Band bottom of a hexagonal array of antidots with plane group p3m1

A particle in the infinite continuum has H = −∇²/(4π²) + V. The cell is spanned by two unit vectors 120° apart. With centres in fractional coordinates, V = 12 in discs of radius 0.16 centred at (0.15, 0.3), (0.15, 0.85) and (0.7, 0.85); and V = 0 elsewhere. Bound its least energy E₀.

Bounds are rounded outwards (lower ones down, upper ones up), and each term in a sum's upper bound is rounded up. Percentage widths come from the printed numbers.

The discs fill f = 3×π×0.16²/(√3/2) ≈ 0.2786 of the cell. So ⟨V⟩ ≈ 3.3432, its variance is σ² ≈ 28.94, and 0 ≤ E₀ ≤ 3.35. Wave vectors are listed in the reciprocal basis, so exp(2πi G·r) is periodic for integers G = (h, j), and |G|² = (4/3)[h² + hj + j²]. The ground state is periodic, and every wave but the constant has kinetic energy t = |G|² ≥ 4/3. Temple's bound fails, since 4/3 doesn't exceed ⟨V⟩. Capping all those t at 4/3 lowers H to 4/3 + V minus 4/3 times the projector on the constant. So E is a lower bound if 4/3 + V − E is positive, with harmonic mean at least 4/3. At E = 0.34 that mean is 1/(0.2786/(4/3 + 11.66) + 0.7214/(4/3 − 0.34)) ≈ 1.337.

The Fourier coefficients are V(G) = V f F S, where F = 2J₁(x)/x at x = 2π|G| × radius, and S is the mean of exp(−2πi G·r) over the centres. Let w sum |V(G)|² over a set of equivalent G, so that by Parseval the w total σ². Off the constant, H ≥ t, so by the Schur complement any E below 4/3 with Σ w/(t − E) ≤ ⟨V⟩ − E is a lower bound. Try E = −1.51, with F and w calculated from unrounded values:

G | count | t | x | F | S | w | w/(t + 1.51) ≤
(1, 0) | 6 | 4/3 | 1.16 | 0.841 | 0.289 − 0.222i | 6.298 | 2.216
(1, 1) | 6 | 4 | 2.01 | 0.573 | −0.301 | 1.991 | 0.362
(2, 0) | 6 | 16/3 | 2.32 | 0.462 | −0.476 − 0.830i | 13.08 | 1.912
(2, 1) | 12 | 28/3 | 3.07 | 0.203 | −0.074 − 0.407i | 0.948 | 0.088
(3, 0) | 6 | 12 | 3.48 | 0.083 | −0.364 − 0.402i | 0.136 | 0.011
(2, 2) | 6 | 16 | 4.02 | −0.037 | 0.873 | 0.0694 | 0.004
(3, 1) | 12 | 52/3 | 4.19 | −0.064 | 0.214 + 0.119i | 0.0328 | 0.002
(4, 0) | 6 | 64/3 | 4.64 | −0.115 | −0.436 + 0.709i | 0.613 | 0.027

The remaining 5.772, or 20% of σ², has t ≥ 76/3 and adds at most 0.216. The total, 4.838, is under ⟨V⟩ − E ≥ 4.853, so E₀ ≥ −1.51, which is worse than 0.34, and even than min V.

Now keep all waves below t = Λ, and write [g] for a function's matrix in them. Schur's bound subtracts ([V²] − [V]²)/(Λ − E) from [V]. Capping the kinetic energy at Λ replaces [V] by [1/(Λ + V − E)]⁻¹ − Λ + E, since a positive g is at least [1/g]⁻¹. Either way, E is a lower bound if t plus that matrix has no eigenvalue below E.

waves | Λ | Ritz (upper) | Schur | capped | width/(⟨V⟩ − E₀) | time
1 | 4/3 | 3.35 | −3.14 | 0.34 | 116% | 4 ms
7 | 4 | 0.90 | −1.23 | 0.61 | 11% | 4 ms
19 | 28/3 | 0.781 | 0.569 | 0.694 | 3.4% | 4 ms
73 | 28 | 0.754 | 0.729 | 0.734 | 0.77% | 16 ms
199 | 76 | 0.7490 | 0.7436 | 0.7440 | 0.19% | 0.1 s
595 | 676/3 | 0.7478 | 0.7466 | 0.7467 | 0.042% | 2.3 s

So 0.7467 ≤ E₀ ≤ 0.7478. From 73 waves on, the width falls about as Λ^−1.4. The Ritz state has kinetic energy 0.61, and 1.2% of its weight in the discs, which fill 28%.

Second-order perturbation theory has Σw/t ≈ 4.724 + 0.498 + 2.453 + 0.102 + 0.011 + 0.004 + 0.002 + 0.029, plus at most 0.228. Its energy, in [−4.71, −4.47], is provably too low.

At other strengths:

V scaled by | ⟨V⟩ | capped, one wave | E₀ from 199 waves
−1 | −3.34 | −11.07 | [−8.727, −8.693]
0.25 | 0.84 | 0.27 | [0.475, 0.477]
1 | 3.34 | 0.34 | [0.7440, 0.7490]
4 | 13.37 | 0.36 | [0.878, 0.896]